Weighted Anderson clusters for the spin-½ Heisenberg four-leg ladder

Each cell n ∈ ℤ has spins aₙ, bₙ, cₙ and dₙ of length ½ (ħ = 1), and

H = Σₙ [aₙ·aₙ₊₁ + bₙ·bₙ₊₁ + cₙ·cₙ₊₁ + dₙ·dₙ₊₁ + 0.75 (aₙ·bₙ + bₙ·cₙ + cₙ·dₙ)].

Bound the ground-state energy per cell, e, by sharing each coupling among its copies in a finite cluster, equally and then optimally.

Gaps and percentage ranges come from the printed, rounded bounds, and the ranges are rounded outwards (lower ends down, upper ends up).

If the translates of K add up to H, then e is at least K's lowest level. All bounds are verified and rounded outwards. On the consecutive sites a₁, b₁, c₁, d₁, a₂, b₂, c₂, d₂ (written a₁…d₂), equal shares give

K = a₁·a₂ + b₁·b₂ + c₁·c₂ + d₁·d₂ + (3/8) (a₁·b₁ + a₂·b₂ + b₁·c₁ + b₂·c₂ + c₁·d₁ + c₂·d₂).

The sectors of K begin at −3.184 for total spin 0 (14 multiplets), −2.400 for 1 (28), −1.401 for 2 (20), −0.078 for 3 (7) and 1.5625 for 4 (1). So e ≥ −3.184.

On a₁…b₃, equal shares give

K = (1/2) (a₁·a₂ + a₂·a₃ + b₁·b₂ + b₂·b₃) + c₁·c₂ + d₁·d₂ + (1/4) (a₁·b₁ + a₂·b₂ + a₃·b₃) + (3/8) (b₁·c₁ + b₂·c₂ + c₁·d₁ + c₂·d₂).

The lowest sectors of K begin at −2.861 for total spin 0 (42 multiplets), −2.638 for 1 (90), −1.961 for 2 (75) and −1.060 for 3 (35). So e ≥ −2.861.

The lowest multiplet has ⟨a₁·a₂⟩ = −0.489 and ⟨a₂·a₃⟩ = −0.464; ⟨b₁·b₂⟩ = −0.467 and ⟨b₂·b₃⟩ = −0.446; ⟨a₁·b₁⟩ = −0.41, ⟨a₂·b₂⟩ = −0.22 and ⟨a₃·b₃⟩ = −0.46; ⟨b₁·c₁⟩ = −0.202 and ⟨b₂·c₂⟩ = −0.183. To first order, moving part of a positive coupling to a copy with a higher mean raises the level, though the joint optimum need not follow this for every copy. Optimizing and rounding gives

K = 0.55 a₁·a₂ + 0.45 a₂·a₃ + 0.55 b₁·b₂ + 0.45 b₂·b₃ + c₁·c₂ + d₁·d₂ + 0.05 a₁·b₁ + 0.85 a₂·b₂ − 0.15 a₃·b₃ + 0.2 b₁·c₁ + 0.55 b₂·c₂ + 0.3 c₁·d₁ + 0.45 c₂·d₂.

The lowest sectors of K begin at −2.778 for total spin 0, −2.777 for 1, −2.387 for 2 and −1.492 for 3. So e ≥ −2.778.

Matrix-product states of bond dimension χ give e ≤ −1.759 (χ = 2), −1.997 (χ = 4), −2.126 (χ = 8), −2.194 (χ = 16), −2.210 (χ = 32) and −2.214 (χ = 48). For 10 of the 24 clusters tried, picked by their results, the table has the lower bound with equal shares, that level's total spin, and the bound with optimized shares. A gap is the distance to −2.214 as a fraction of |e| ≈ 2.214.

cluster | spins | states | equal shares | total spin | gap | optimized | gap | time
a₁…d₂ | 8 | 256 | −3.184 | 0 | 44% | −3.184 | 44% | 0.02 s
a₁…a₃ | 9 | 512 | −2.947 | ½ | 33% | −2.944 | 33% | 0.1 s
a₁…b₃ | 10 | 1024 | −2.861 | 0 | 29% | −2.778 | 25% | 0.2 s
b₁…c₃ | 10 | 1024 | −2.869 | 0 | 30% | −2.785 | 26% | 0.2 s
c₁…d₃ | 10 | 1024 | −2.861 | 0 | 29% | −2.778 | 25% | 0.1 s
d₁…a₄ | 10 | 1024 | −2.716 | 1 | 23% | −2.710 | 22% | 0.09 s
c₁…a₄ | 11 | 2048 | −2.629 | ½ | 19% | −2.554 | 15% | 0.2 s
b₁…a₄ | 12 | 4096 | −2.475 | 1 | 12% | −2.406 | 8.7% | 0.4 s
a₁…a₄ | 13 | 8192 | −2.494 | ½ | 13% | −2.387 | 7.8% | 0.8 s
a₁…b₄ | 14 | 16384 | −2.511 | 0 | 13% | −2.378 | 7.4% | 3 s

So −2.378 ≤ e ≤ −2.214. The lower bound comes from the row a₁…b₄, whose shares are listed below. On c₁…a₄ optimizing gains 0.075. With the rest kept equal, reweighting aₙ·aₙ₊₁, cₙ·cₙ₊₁ and dₙ·dₙ₊₁ alone recovers 0.2% of the unrounded gain; aₙ·bₙ, bₙ·cₙ and cₙ·dₙ alone, 99.9% (separate gains need not add up).

On a₁…b₄, the rounded shares below, listed from left to right, prove e ≥ −2.378. At the optimum, some state of the lowest level gives all copies of a term one mean. The means are uncertified.

term | copies' means at equal shares | new shares | common mean at the optimum | trial state
aₙ·aₙ₊₁ | −0.57, −0.30, −0.56 | 0.29, 0.5, 0.21 | −0.443 | −0.393
bₙ·bₙ₊₁ | −0.51, −0.31, −0.53 | 0.32, 0.5, 0.18 | −0.402 | −0.358
cₙ·cₙ₊₁ | −0.45, −0.45 | 0.48, 0.52 | −0.412 | −0.358
dₙ·dₙ₊₁ | −0.48, −0.47 | 0.49, 0.51 | −0.451 | −0.393
aₙ·bₙ | −0.32, −0.25, −0.26, −0.36 | 0, 0.47, 0.29, −0.01 | −0.296 | −0.331
bₙ·cₙ | −0.28, −0.23, −0.22 | −0.02, 0.62, 0.15 | −0.275 | −0.288
cₙ·dₙ | −0.39, −0.22, −0.41 | −0.05, 0.79, 0.01 | −0.322 | −0.331

The classical energy is −1.5625, so fluctuations deepen it by 41.6 to 52.2%. Linear spin-wave theory gives −2.1622, above [−2.378, −2.214].

With coupling J on aₙ·bₙ, bₙ·cₙ and cₙ·dₙ, the cluster a₁…b₃ has these rounded best shares. The upper bounds use χ ≤ 16.

J | equal-share bound | shares of aₙ·aₙ₊₁ | bₙ·bₙ₊₁ | aₙ·bₙ | bₙ·cₙ | cₙ·dₙ | e ≥ | e ≤
0.375 | −2.635 | 0.5, 0.5 | 0.5, 0.5 | −0.05, 0.475, −0.05 | 0.1, 0.275 | 0.15, 0.225 | −2.571 | −1.886
1.125 | −3.178 | 0.6, 0.4 | 0.6, 0.4 | 0.2, 1.025, −0.1 | 0.3, 0.825 | 0.4, 0.725 | −3.088 | −2.591
1.5 | −3.570 | 0.5, 0.5 | 0.5, 0.5 | 0.25, 1.25, 0 | 0.5, 1 | 0.5, 1 | −3.473 | −3.051
2.25 | −4.502 | 0.5, 0.5 | 0.5, 0.5 | 0.5, 1.75, 0 | 0.5, 1.75 | 0.75, 1.5 | −4.384 | −4.078